Exactly solvable pieces for the spin-1/2 Heisenberg model on the bond-decorated face-centred cubic lattice

Spins 1/2 sit on the infinite face-centred cubic lattice with an extra site on every bond. Its 3D cell has seven sites (A, B1 to B6), and B1(0,−1,−1) is B1 shifted by (0,−1,−1) cells. Each cell's twelve bonds are equivalent, with J = 1: A–B1, A–B1(0,−1,−1), A–B2, A–B2(0,−1,0), A–B3, A–B3(−1,0,−1), A–B4, A–B4(−1,1,0), A–B5, A–B5(0,0,1), A–B6, A–B6(1,0,0).
H = Σ J Sᵢ·Sⱼ counts each bond once, with ħ = 1. Bound the ground-state energy per site, e.

Decimal bounds are rounded outwards (lower ones down, upper ones up). Gaps and percentages come from the printed numbers.

Let c be the mean of ⟨S·S⟩ over the bonds. There are 12/7 bonds per site, so e = (12/7)c. An operator inequality on a small piece, averaged over its symmetry copies, constrains c in any state. Minimizing e under such constraints gives a lower bound. A piece's sites are numbered as listed, and a sum of spins shares its letter with its quantum number.

Single bonds allow −3/4 ≤ c ≤ 1/4, so e ≥ −9/7, with the optimum c = −3/4.

Stars.
(a) On the twelve-arm star {A, B1, B2, B3, B4, B5, B6, B2(0,−1,0), B5(0,0,1), B6(1,0,0), B1(0,−1,−1), B3(−1,0,−1), B4(−1,1,0)}, K = S₂+…+S₁₃ and T = S₁+K give S₁·K = (1/2)T(T+1) − (1/2)K(K+1) − 3/8, with minimum −7/2 at (K, T) = (6, 11/2) (next −3 at (5, 9/2), then −5/2 at (4, 7/2)). Its twelve bonds give 12c ≥ −7/2, which the last optimum's −9 violates.
By (a), e = (1/7)(12c) ≥ −1/2, now at c = −7/24.

Trial states give upper bounds.
Put B1, B2, B3, B4, B5 and B6 down and A up in every cell. Then 12 of 12 bonds are antiparallel, so c = −1/4 and e ≤ −3/7 < −0.4285.
On each antiparallel bond, with i up and j down, now apply exp(−2iθ SˣᵢSʸⱼ), and write s = sin θ, u = cos θ. These gates commute, and a partner of spin S shortens a site's mean spin by u^(2S). Summing 2S over a site's partners gives m = 12 (A) and 2 (B1, B2, B3, B4, B5, B6). With g = uᵐ⁻¹, a gated bond's ⟨S·S⟩ is multiplied by gᵢgⱼ + s(gᵢ + gⱼ):
  c = −(1/4)u¹² − (1/4)su − (1/4)su¹¹
At s = 0.15, c ≈ −0.28826 and e ≤ −0.4941.

Each row keeps the pieces above it, except in the last column. Gaps run from the exact fractions above to the −0.4941 of the gated state, relative to its magnitude.
pieces added | inequalities kept for these pieces (the strongest for each left side) | e ≥ | gap | e ≥ from these and single bonds
single bonds | 2 | −1.2858 | 160% | −1.2858
stars | 1 | −0.5000 | 1.2% | −0.5000

So −0.5000 ≤ e ≤ −0.4941.